Casimir inequalities for a spin-(½, 3/2, ½, ½) Heisenberg strip with four sites and one heptagon per cell

Each cell n ∈ ℤ has spins aₙ, bₙ, cₙ and dₙ of lengths ½, 3/2, ½ and ½ (ħ = 1), and

H = Σₙ [aₙ·bₙ + bₙ·cₙ + aₙ·dₙ + dₙ·cₙ₊₁ + 4 cₙ·aₙ₊₁].

Bound the ground-state energy per cell, e, in exact rationals by adding angular momenta.

Bounds and percentage ranges are rounded outwards (lower ends down, upper ends up), but a fraction's decimal after ≈ is rounded to the nearest. The gap and percentages come from the printed bounds.

Averaged over n, let x = ⟨aₙ·bₙ + bₙ·cₙ⟩/2, y = ⟨aₙ·dₙ + dₙ·cₙ₊₁⟩/2 and z = ⟨cₙ·aₙ₊₁⟩, so that e = 2x + 2y + 4z. A block here is two groups of spins, with one coupling inside each and one between them. The pairs in a group of total length A add up to [A(A + 1) − Σs(s + 1)]/2, and groups of lengths A ≥ B have a scalar product in [−B(A + 1), AB]. A block's lowest level, averaged over its images under the lattice's symmetries, is a linear inequality on the means, and a linear program combines these.

Single bonds give x ≥ −5/4, y ≥ −3/4 and z ≥ −3/4, so e ≥ −5/2 − 3/2 − 3 = −7.

Blocks of three spins:
- c₁·(b₁ + a₂) ≥ −½×(2 + 1), so x + z ≥ −3/2 (the last optimum had −2).
- a₂·(c₁ + d₂) ≥ −½×(1 + 1), so y + z ≥ −1 (was −3/2).
Then e = 2(x + z) + 2(y + z) ≥ −3 − 2 = −5. An optimal point is x = −1, y = −1/2, z = −1/2. Such blocks of four, five or six gain nothing in x, y and z alone.

Bring in the uncoupled p = ⟨cₙ·dₙ + dₙ·aₙ₊₁⟩/2, q = ⟨bₙ·dₙ + dₙ·bₙ₊₁⟩/2, r = ⟨bₙ·aₙ₊₁ + cₙ·bₙ₊₁⟩/2 and t = ⟨cₙ·dₙ₊₁ + dₙ·aₙ₊₂⟩/2, which must cancel in the end:
- With c₁ + b₂ + d₂ of length ½, 3/2 or 5/2, 5 a₂·(c₁ + b₂ + d₂) + c₁·b₂ + c₁·d₂ + b₂·d₂ is at least −15/4 − 9/4 = −6, −25/4 − 3/4 = −7 or −35/4 + 7/4 = −7, so 5x + 5y + 5z + q + r + t ≥ −7.
- With c₁ + a₂ of length 0 or 1, −2 d₁·(c₁ + a₂) + c₁·a₂ is at least 0 − 3/4 = −3/4 or −1 + 1/4 = −3/4, so z − 4p ≥ −3/4.
- With d₁ + a₂ of length 0 or 1, −2 b₁·(d₁ + a₂) + 3 d₁·a₂ is at least 0 − 9/4 = −9/4 or −3 + 3/4 = −9/4, so 3p − 2q − 2r ≥ −9/4.
- c₁·d₂ ≤ ½×½, so t ≤ 1/4.
Then e = (2/5)(5x + 5y + 5z + q + r + t) + (37/20)z + (3/20)(z − 4p) + (1/5)(3p − 2q − 2r) − (2/5)t ≥ −14/5 − 111/80 − 9/80 − 9/20 − 1/10 = −97/20 = −4.85. An optimal point is x = −27/40, y = −1/4, z = −3/4, p = 0, q = 9/20, r = 27/40, t = 1/4.

All two-group blocks of up to six among seven consecutive spins (ordered a₁, b₁, c₁, d₁, a₂, …), with 15 unknowns, give e ≥ −4.8290 from 10 inequalities, a separate certificate that is not printed. The uncoupled p, q, r and t were picked with hindsight, by trying subsets of the means in this program's certificate.

From above, take products of blocks in which two groups at full length are coupled to their least total spin. The projection theorem gives the moments, and a bond between blocks has their product. Periods of 1 and 2 cells were searched.
- Single spins, repeated every two cells: point a₁, c₁, b₂, d₂ up and b₁, d₁, a₂, c₂ down. Then x = −3/4, y = (−2×1/4 + 2×1/4)/4 = 0 and z = −1/4, so e ≤ −5/2 = −2.5.
- Pairs, repeated every cell: couple c₁ with a₂ to a singlet, so that ⟨c₁·a₂⟩ = −3/4; point b₁, d₁ up. Then x = 0, y = 0 and z = −3/4, so e ≤ −3.
- Up to five spins, repeated every two cells: couple c₁ with a₂ to a singlet, so that ⟨c₁·a₂⟩ = −3/4; couple d₁ + b₂ + a₃ (spin 5/2) with c₂ + b₃ (spin 2) to total spin ½, pointing up, so that, for example, ⟨b₂·b₃⟩ = −63/20, ⟨d₁·c₂⟩ = −7/20, ⟨d₁·b₃⟩ = −21/20, ⟨bᶻ₂⟩ = 7/10, ⟨dᶻ₁⟩ = 7/30, ⟨cᶻ₂⟩ = −1/6 and ⟨bᶻ₃⟩ = −1/2; point d₂ up. Then x = (−2×21/20 + 2×0)/4 = −21/40, y = (49/900 + 2×0 − 7/20)/4 = −133/1800 and z = (−3/4 − 7/20)/2 = −11/20, so e ≤ −1529/450 ≈ −3.3978.

Numerically, locally translation-invariant density matrices on 9 spins certify e ≥ −4.138 (2 s for the best cluster tried), and a matrix-product state of bond dimension 32 certifies e ≤ −4.066 (2 s). The gap between the rational bounds −4.8290 (from all two-group blocks) and −1529/450 is 1.43, about 35% of |e| ≈ 4.066. By the numerical bounds, the rational lower bound's own error is 48 to 54% of that gap.

The matrix-product state has x = −0.749, y = −0.208, z = −0.538, p = −0.010, q = 0.331, r = 0.534 and t = 0.166 (uncertified). Its excess over −97/20 is the sum of each inequality's slack times its multiplier:

inequality | slack | multiplier | product
5x + 5y + 5z + q + r + t ≥ −7 | 0.556 | 2/5 | 0.222
z ≥ −3/4 | 0.212 | 37/20 | 0.392
z − 4p ≥ −3/4 | 0.252 | 3/20 | 0.038
3p − 2q − 2r ≥ −9/4 | 0.490 | 1/5 | 0.098
t ≤ 1/4 | 0.084 | 2/5 | 0.034

These products, from the rounded means, add up to 0.784.

With coupling J on the z bonds, e = 2x + 2y + Jz. Keep to coupled pairs. Other blocks then matter too:
- a₁·(b₁ + d₁) ≥ −½×(2 + 1), so x + y ≥ −3/2.
- a₂·(c₁ + b₂ + d₂) ≥ −½×(5/2 + 1), so x + y + z ≥ −7/4.

J | optimal x, y, z | e ≥
0 to 2 | −1, −1/2, −1/4 | −3 − (1/4)J
2 to 8 | −3/4, −1/4, −3/4 | −2 − (3/4)J